Stability against breakup of d d d K⁻ π⁻

Five point charges move in continuous three-dimensional space, with H = Σ pᵢ²/2mᵢ + Σᵢ<ⱼ qᵢqⱼ/rᵢⱼ and ħ = 1. Particles 1 to 5 are d, d, d, K⁻, π⁻, with charges +1, +1, +1, −1, −1 and masses 17.75, 17.75, 17.75, 4.672, 1.321 in muon masses, so that energies are in muonic hartree. Only Coulomb forces act, and nothing decays. E is the bottom of the spectrum, at zero total momentum. No exclusion principle is imposed, as if identical particles were bosons or all had different internal states. Labels such as 14 name groups of particles. Is there a bound state, and by how much?

All bounds are rounded outwards (lower ones down, upper ones up). Percentages come from the printed numbers and, except the first trial function's, are rounded down.

By the HVZ theorem the continuum starts at the lowest breakup into two fragments. A trial energy proves binding only against lower bounds on those. A fragment with no attraction counts as 0, and a pair with attraction −g/r and ν = 1/mᵢ + 1/mⱼ has −g²/(2ν). Triples are bounded below by a verified local energy (Barta) or by their pairs, and quadruples by a splitting into triples. Upper bounds come from Gaussians or from their own breakups. Rounded outwards:
14 (d K⁻), 24, 34: g = 1, ν = 1/17.75 + 1/4.672, energy [−1.84926, −1.84925]
15 (d π⁻), 25, 35: g = 1, ν = 1/17.75 + 1/1.321, energy [−0.61475, −0.61474]
124 (d d K⁻), 134, 234: [−1.99344, −1.98566], at least 7.3% below its pair 14
125 (d d π⁻), 135, 235: [−0.68607, −0.68447], at least 11% below its pair 15
145 (d K⁻ π⁻), 245, 345: [−1.85200, −1.84925], not shown to be below its pair 14
1234 (d d d K⁻): [−2.93635, −1.98566]
1235 (d d d π⁻): [−1.08758, −0.68447]
1245 (d d K⁻ π⁻), 1345, 2345: [−2.99794, −2.61519]

The breakups, up to symmetry, are:
fragments | their charges | energy
1245 + 3 | 0, +1 | [−2.99794, −2.61519]
124 + 35 | +1, 0 | [−2.60819, −2.60040]
125 + 34 | +1, 0 | [−2.53533, −2.53372]
1234 + 5 | +2, −1 | [−2.93635, −1.98566]
145 + 23 | −1, +2 | [−1.85200, −1.84925]
1235 + 4 | +2, −1 | [−1.08758, −0.68447]
123 + 45 | +3, −2 | 0
The threshold is in [−2.99794, −2.61519].

A first trial function is exp(−Σ aᵢⱼrᵢⱼ²), with a₁₄ = a₂₄ = a₃₄ = 0.71, a₁₅ = a₂₅ = a₃₅ = 0.18 and the rest zero. Its kinetic energy is (3/2)Σaν ≈ (3/2)(3 × 0.71 × 0.2704 + 3 × 0.18 × 0.8133) ≈ 1.523. Each ⟨1/r⟩ is √(8/(πΩ)), where Ω is the pair's resistance in a network of conductances aᵢⱼ: Ω₁₂ = Ω₁₃ = Ω₂₃ = 2.247, Ω₁₄ = Ω₂₄ = Ω₃₄ = 1.219, Ω₁₅ = Ω₂₅ = Ω₃₅ = 2.601, Ω₄₅ = 2.321. The potential energy is 3 × 1.065 − 3 × 1.445 − 3 × 0.9895 + 1.047 ≈ −3.062. The total, about −1.539, is 49% short of −2.99794.

Sums of such Gaussians, symmetrized and with every aᵢⱼ locally optimized as a random search adds terms, under a growing cap on their widths, give in ball arithmetic the upper bounds U. Margins are relative, and rounded down.
Gaussians | U | margin below −2.99794 | below −2.61519 (no proof) | seconds
1 | −2.214 | −26.2% | −15.4% | 0.02
4 | −2.568 | −14.4% | −1.81% | 0.1
12 | −2.688 | −10.4% | 2.78% | 0.8
35 | −2.73144 | −8.89% | 4.44% | 2.3
100 | −2.74006 | −8.61% | 4.77% | 7.4
300 | −2.74129 | −8.57% | 4.82% | 42

The best U is 0.13 below the fragments' own upper bound, but two upper bounds prove nothing. Binding stays unproved until 1245 + 3 can be shown to lie above −2.74129. A separate splitting of H into triples gives E ≥ −4.4771, so the binding energy is at most 1.87.

In the last trial state (⟨1/r⟩ is rounded so as to raise the energy, and ⟨r⟩ is uncertified):
pairs | qᵢqⱼ | ⟨1/r⟩ | ⟨r⟩ | ⟨r⟩ of the pair alone
12, 13, 23 | +1 | 0.93427 | 1.37 | –
14, 24, 34 | −1 | 2.0164 | 0.945 | 0.406
15, 25, 35 | −1 | 1.0557 | 1.37 | 1.22
45 | +1 | 0.93146 | 1.42 | –